Certified bond orders and spin correlations of a C₁₂H₁₂ hydrocarbon with one square in the Pariser–Parr–Pople model

The molecule is C₁₂H₁₂, with the SMILES C=CC=C1C(=C)C(=CC=C)C1=C. Its 12 carbons, numbered in that order, have one π orbital each, and the 12 bonds are 1–2–3–4–5–6, 7–8–9–10, 11–12, 4–11, 5–7 and 7–11. The Hamiltonian is H = −Σ tᵢⱼhᵢⱼ + U Σ nᵢ↑nᵢ↓ + Σ Vᵢⱼ(nᵢ − 1)(nⱼ − 1), where hᵢⱼ = Σσ (c†ᵢσ cⱼσ + h.c.) hops along a bond. The hopping tᵢⱼ is 2.2 eV on 2–3, 4–5, 4–11, 5–7, 7–11 and 8–9, and 2.6 eV on the other bonds, with U = 11.26 eV. The geometry is idealized as flat, with bonds of 1.4 Å, regular rings, radial bonds from the rings and 120° angles in the chains; 1–2–3–4, 2–3–4–5, 11–7–8–9 and 7–8–9–10 are trans. The last sum has each pair of atoms once. At r Å apart, Vᵢⱼ is Ohno's form U/√(1 + (Ur/14.4)²) rounded to 0.01 eV, which at the shortest distances gives 7.59 eV at 1.40 Å, 6.11 eV at 1.98 Å and 5.25 eV at 2.425 Å.

Consider the lowest state of this finite lattice model with 12 π electrons and total spin S = Sᶻ = 0, or the equal mixture if there are several. We bound its expectation values of 11 local operators X, such as h₁₂, n₁↑n₁↓ and S₁·S₂. A bond's order is ⟨hᵢⱼ⟩/2.

Bounds are rounded outwards (lower ones down, upper ones up, after a tiny safety margin that can shift even round values). Ratios and percentages come from the printed numbers.

The Hückel levels are ±5.719, ±3.923, ±3.302, ±2.600, ±1.723 and ±0.931 eV, so 12 free electrons close a shell below a gap of 1.862 eV. Atom by atom, the frontier orbitals are (0.33, 0.12, −0.34, −0.22, 0.15, 0.43, −0.22, −0.34, 0.12, 0.33, 0.15, 0.43) at −0.931 eV and (0.33, −0.12, −0.34, 0.22, 0.15, −0.43, 0.22, −0.34, −0.12, 0.33, 0.15, −0.43) at 0.931 eV. A Lanczos vector of spin 0 over 853,776 determinants shows that the lowest singlet has ⟨H⟩ ≤ −26.1336 eV, against −24.1786 eV for the best determinant found, a correlation energy of 1.9550 eV. So that singlet's ⟨X⟩ lies between the least and greatest values over all moments that obey its ceiling on ⟨H⟩, make ⟨A†B⟩ a positive semidefinite matrix, and have ⟨A†Z⟩ = 0 for Z = Σnᵢ − 12 and the total Sᶻ and S⁺. They are also invariant under spin rotations, particle–hole conjugation and the symmetry (1↔10, 2↔9, 3↔8, 4↔7, 5↔11, 6↔12). A and B run over 1, cᵢσ, nᵢ, nᵢ↑nᵢ↓, cᵢ↑cᵢ↓ and the spins Sᵢ and the families below, together with adjoints, spin-rotated images and i ↔ j.

level | added | moments | ⟨H⟩ ≥ | room under the ceiling | room/correlation energy | seconds for all X
1 | nᵢ↓cᵢ↑ on the 12 atoms | 216 | −30.1118 | 3.9782 | 203% | 2.9
2 | c†ᵢσ cⱼσ′ and cᵢσ cⱼσ′ on the 12 bonds; Sᶻᵢcⱼ↑ + S⁻ᵢcⱼ↓ on the 12 bonds | 632 | −26.9945 | 0.8609 | 44% | 11
3 | nᵢcⱼ↑ on the 12 bonds; c†ⱼ↓cᵢ↑cᵢ↓ on the 12 bonds; Sᶻᵢcₖ↑ + S⁻ᵢcₖ↓ on the 14 pairs i, k two bonds apart | 1825 | −26.4776 | 0.3440 | 18% | 140
4 | stationarity conditions, ⟨[H, A†B]⟩ = 0, true of any eigenstate, for A and B of the form cᵢ↑ or nᵢ↓cᵢ↑ | 1885 | −26.4776 | 0.3440 | 18% | 160

Each end of each interval on ⟨X⟩ has its own verified certificate.

X | free electrons | level 1 | level 2 | level 3 | level 4 | symmetry-averaged trial state
h₁₂ | 1.802 | [0.42, 2.01] | [1.22, 1.96] | [1.445, 1.908] | [1.445, 1.908] | 1.761
h₂₃ | 0.852 | [−0.34, 1.82] | [0.24, 1.32] | [0.389, 1.082] | [0.389, 1.082] | 0.683
h₃₄ | 1.604 | [0.27, 1.98] | [1.07, 1.84] | [1.279, 1.771] | [1.279, 1.771] | 1.612
h₄₅ | 0.674 | [−0.42, 1.72] | [0.20, 1.15] | [0.320, 0.941] | [0.320, 0.941] | 0.567
h₄,₁₁ | 0.674 | [−0.42, 1.72] | [0.20, 1.15] | [0.321, 0.942] | [0.321, 0.942] | 0.569
h₁₂ − h₄₅ | 1.128 | [−0.72, 2.24] | [0.33, 1.61] | [0.662, 1.479] | [0.662, 1.479] | 1.194
n₁↑n₁↓ | 0.250 | [0.00, 0.41] | [0.071, 0.267] | [0.102, 0.225] | [0.102, 0.225] | 0.163
n₅↑n₅↓ | 0.250 | [0.04, 0.43] | [0.116, 0.301] | [0.140, 0.253] | [0.140, 0.253] | 0.192
S₁·S₂ | −0.304 | [−0.72, 0.72] | [−0.58, −0.23] | [−0.529, −0.317] | [−0.529, −0.317] | −0.440
S₁·S₃ | 0.000 | [−0.68, 0.68] | [−0.18, 0.30] | [−0.063, 0.113] | [−0.063, 0.113] | 0.041
S₄·S₅ | −0.043 | [−0.65, 0.65] | [−0.26, 0.08] | [−0.171, 0.034] | [−0.171, 0.034] | −0.051

Level 2 proves that bond 1–2 has a higher order than 4–5. Level 3 proves that the interaction lowers ⟨n₁↑n₁↓⟩ and that the interaction lowers ⟨S₁·S₂⟩. No level proves that the spins on atoms 1 and 3 are ferromagnetically correlated or that the interaction lowers ⟨n₅↑n₅↓⟩, as in the trial state. Subtracting level 4's intervals of h₁₂ and h₄₅ would give [0.504, 1.588], 1.33 times as wide as bounding the difference itself. Stationarity narrows no interval at these digits.

A worse trial state raises the ceiling. At level 3 the interval for h₄₅ then grows like this:

ceiling raised by | room | interval | width/√room
0 | 0.3440 | [0.320, 0.941] | 1.1
0.3 | 0.6440 | [0.207, 1.055] | 1.1
1 | 1.3440 | [0.017, 1.238] | 1.1
5 | 5.3440 | [−0.608, 1.762] | 1.0

From the first row to the third, the width goes as the room to the power 0.50, near the ½ expected if the least energy at fixed ⟨X⟩ is quadratic in ⟨X⟩.